Bounds from closed walks for the Hubbard model on a two-dimensional net with four-rings, 12-rings and six sites per cell at n = 1

Spin-½ electrons move on an infinite two-dimensional lattice with sites A, B, C, D, E and F in each cell. Each cell's bonds, with the far end's cell offset in brackets, are of four types:
  α: A–D, C–E, with t = 1
  β: A–C(1,0), with t = 1
  γ: D–E(0,1), with t = 1
  δ: B–D, B–E, D–F, E–F, with t = 0.5
Coordination numbers are 2 for A, B, C and F, and 4 for D and E.

  H = −Σ_bonds t T_ij + Σ_sites U d_i,

with T_ij = Σ_σ (c†_iσ c_jσ + h.c.), n_i = n_i↑ + n_i↓ and d_i = n_i↑ n_i↓. Here U = 2. There is n = 1 electron per site, and e is the ground-state energy per site. What do closed walks prove about e and ⟨d⟩?

Bounds are rounded outwards (lower ones down, upper ones up). Gaps come from the printed bounds, as does the percentage after “at least”, which is rounded down.

The Langer–Mattis bound. The lattice is bipartite, so averaging over particle–hole conjugation makes every ⟨n_iσ⟩ = ½. Then b_iσ = (2n_i,−σ − 1)c_iσ has {b, b†} = 1 and ⟨{c, b†}⟩ = 0, so c and b obey Pauli's principle as two orbitals would. Since d = (c†b + b†c)/4 + n_σ/2, H is quadratic in them apart from U/4 per site, and a level ε of the hopping matrix gives the block [[ε, 0.25], [0.25, 0]] for each spin. Filling the negative levels gives
  e ≥ 0.5 − avg √(ε² + 0.25),
where avg is the mean over that matrix's spectrum. The Fermi sea in a staggered magnetic field ±Δ has ⟨d_i⟩ = ¼ − m_i², m_i being its staggered shift of ⟨n_i↑⟩. With |U|m² ≥ 2Δm − Δ²/|U|,
  e ≤ 0.5 + Δ²/2 − avg √(ε² + Δ²).

At wave vector k the levels solve ε⁶ − 5ε⁴ + (cos k₂)ε³ + (4 − 2 cos(k₁ − k₂))ε² + (cos k₁ − cos k₂)ε = 0. Let w count the walks of j steps to each site, weighted by the product of their t. Then Σw², averaged over the start, is M_2j = avg ε^2j.
  From A (and likewise C), by j:
    1: 1 on D, C(1,0). Σw² = 2.
    2: 2 on A; 1 on E(0,1), E(1,0); 0.5 on B, F. Σw² = 6.5.
    3: 3.5 on D; 3 on C(1,0); 1 on C(0,1), D(1,−1); 0.5 on E, B(0,1), F(0,1), B(1,0), F(1,0). Σw² = 24.5.
    4: 6.5 on A; 5 on E(0,1); 4.5 on E(1,0); 2 on B, F; 1 on A(−1,1), A(1,−1); 0.5 on D(0,−1), C, D(0,1), B(1,−1), F(1,−1), D(1,0). Σw² = 99.
    5: 13.5 on D; 11 on C(1,0); 6 on C(0,1), D(1,−1); 3 on E; 2.75 on B(0,1), F(0,1); 2.5 on B(1,0), F(1,0); 1 on D(−1,1), C(2,−1); 0.5 on A(−1,0), A(0,−1), A(0,1), E(0,2), E(1,−1), A(1,0), E(1,1); 0.25 on B(0,−1), F(0,−1). Σw² = 415.75.
  From B (and likewise F), by j:
    1: 0.5 on D, E. Σw² = 0.5.
    2: 0.5 on D(0,−1), A, B, C, F, E(0,1). Σw² = 1.5.
    3: 1.5 on D, E; 0.5 on A(−1,0), A(0,−1), C(0,1), C(1,0); 0.25 on B(0,−1), F(0,−1), B(0,1), F(0,1). Σw² = 5.75.
    4: 2.25 on D(0,−1), E(0,1); 2 on A, C; 1.5 on B, F; 0.5 on D(−1,0), A(−1,1), C(1,−1), E(1,0); 0.25 on E(0,−1), D(0,1). Σw² = 23.75.
    5: 5.75 on D, E; 2.75 on A(0,−1), C(0,1); 2.5 on A(−1,0), C(1,0); 1.25 on B(0,−1), F(0,−1), B(0,1), F(0,1); 0.5 on D(−1,1), E(−1,1), D(1,−1), E(1,−1); 0.25 on B(−1,0), F(−1,0), D(0,−2), C(0,−1), A(0,1), E(0,2), B(1,0), F(1,0). Σw² = 101.5.
  From D (and likewise E), by j:
    1: 1 on A, E(0,1); 0.5 on B, F. Σw² = 2.5.
    2: 2.5 on D; 1 on C(0,1), C(1,0); 0.5 on E, B(0,1), F(0,1). Σw² = 9.
    3: 4 on E(0,1); 3.5 on A; 1.5 on B, F; 1 on A(−1,1), E(1,0); 0.5 on D(0,−1), C, D(0,1). Σw² = 35.5.
    4: 9 on D; 5 on C(0,1); 4.5 on C(1,0); 2.5 on E; 2.25 on B(0,1), F(0,1); 1 on D(−1,1), D(1,−1); 0.5 on A(−1,0), A(0,−1), A(0,1), E(0,2), B(1,0), F(1,0); 0.25 on B(0,−1), F(0,−1). Σw² = 146.25.
    5: 16.25 on E(0,1); 13.5 on A; 6 on A(−1,1), E(1,0); 5.75 on B, F; 3.25 on D(0,−1), D(0,1); 3 on C; 1 on E(−1,2), A(1,−1); 0.5 on 9 sites; 0.25 on 3 sites. Σw² = 619.
Carried on to j = 6, this gives M_2 = (2 × 2 + 2 × 0.5 + 2 × 2.5)/6 = 5/3, M_4 = (2 × 6.5 + 2 × 1.5 + 2 × 9)/6 = 17/3, M_6 = (2 × 24.5 + 2 × 5.75 + 2 × 35.5)/6 = 263/12, M_8 = (2 × 99 + 2 × 23.75 + 2 × 146.25)/6 = 269/3, M_10 = 378.75 and M_12 = 78473/48.

In x = ε², the square root has negative even derivatives and positive odd ones. So Gauss's quadrature overestimates its mean, and Radau's, with an extra node at x = 0, underestimates it.
  One Gauss node, at M_2: e ≥ 0.5 − √(5/3 + 0.25) ≥ −0.8845.
  One Radau node, at M_4/M_2 = 3.4 with weight M_2²/M_4 = 25/51, and Δ = 0.7: 0.5 + 0.245 − (26/51) × 0.7 − (25/51)√(3.4 + 0.49) gives e ≤ −0.5786.
More nodes are zeros of the orthogonal polynomials P_(j+1) = εP_j − a_j P_(j−1), with a_j = 5/3, 26/15, 477/520, 7715/5512, 260182/245337, ≈1.7003. Numbers marked ≈ are rounded from exact fractions, which the later steps use. An equation with ≈ has rounded coefficients, and the nodes solve the exact one. Each sum is of weight × square root, and its bound is certified from unrounded values.
  Gauss, to M_6: 104x² − 449x + 159 = 0 at 0.38921 and 3.92810; 0.63902 × 0.79951 + 0.36098 × 2.04404 ≈ 1.24876, so e ≥ −0.7488.
  Radau, to M_8, Δ = 0.62: 212x² − 1212x + 1333 = 0 at 1.48618 and 4.23080; 0.38585 × 0.62000 + 0.33946 × 1.36769 + 0.27469 × 2.14830 ≈ 1.29362, so e ≤ −0.6014.
  Gauss, to M_10: 18516x³ − 125492x² + 201200x − 30021 = 0 at 0.16597, 2.22915 and 4.38237; 0.50768 × 0.64496 + 0.26709 × 1.57453 + 0.22523 × 2.15229 ≈ 1.23273, so e ≥ −0.7328.
  Radau, to M_12, Δ = 0.6: x³ − 8.4778x² + 20.587x − 12.312 ≈ 0 at 0.89004, 3.04549 and 4.54223; 0.33504 × 0.60000 + 0.28190 × 1.11805 + 0.21661 × 1.84540 + 0.16645 × 2.21410 ≈ 1.28447, so e ≤ −0.6044.
Walks of 16 steps give −0.7289 ≤ e ≤ −0.6051, and of 24 steps give −0.7278 ≤ e ≤ −0.6053, and of 32 steps give −0.7277 ≤ e ≤ −0.6053, in <0.1 s. By Radau's rule the lower formula is at most −0.7276.

Anderson's bound instead spreads one cell of H − μN over equivalent terms of an operator h on the sites A00 B00 D00 F00 E01 C10, numbered from 1, and takes its lowest level over all particle numbers. Sites are named by position, so B10 is site B of cell (1,0). The best weights, at μ = 1.03, round to
  h = −2 T_13 − T_16 − T_35 − 2(T_23 + T_34)/2 + 3.19 d_1 + 0.81 d_6 + 4(d_2 + d_4)/2 + 4.4 d_3 − 0.4 d_5 − 1.62 n_1 − 0.44 n_6 − 2.06(n_2 + n_4)/2 − 2.23 n_3 + 0.17 n_5.
With 0, 1, 2, … electrons the lowest levels are about 0.00, −4.52, −7.87, −9.10, −10.10, −10.73, −10.823, −10.787, −10.22, −9.28, −8.12, −4.82, −0.36. The proved minimum gives e ≥ [−10.8228 + 1.03 × 6]/6 = −0.7738.
Below, U varies, and the best bounds' gap is relative to |upper bound|.
U | Langer–Mattis | cluster | upper bound | gap
0.5 | −0.9338 | −1.0243 | −0.9030 | 3.4%
1 | −0.8543 | −0.9321 | −0.7931 | 7.7%
2 | −0.7277 | −0.7738 | −0.6053 | 20%
4 | −0.5503 | −0.5374 | −0.3766 | 43%
8 | −0.3550 | −0.2963 | −0.2028 | 46%
The cluster is better at U = 4 and 8. At large U the two formulas tend to −(10/3)/|U| and −(5/3)/|U|.

At U = 2, a matrix-product state of bond dimension 120 on independent strips improves the upper bound to −0.6354, so at least 24% of the gap between the two 32-step bounds lies on the upper side. Thus −0.7277 ≤ e ≤ −0.6354. The lower bound comes from walks of 32 steps, by a separate certificate that is not shown. Since e is concave in U with slope ⟨d⟩, the chord to U = 8 gives ⟨d⟩ ≥ (−0.2963 + 0.6354)/6 ≥ 0.056, and that to U = 0.5 gives ⟨d⟩ ≤ (−0.6354 + 0.9338)/1.5 ≤ 0.199. Uncertified, the lower formula's slope is 0.111, and the best trial state has 0.133.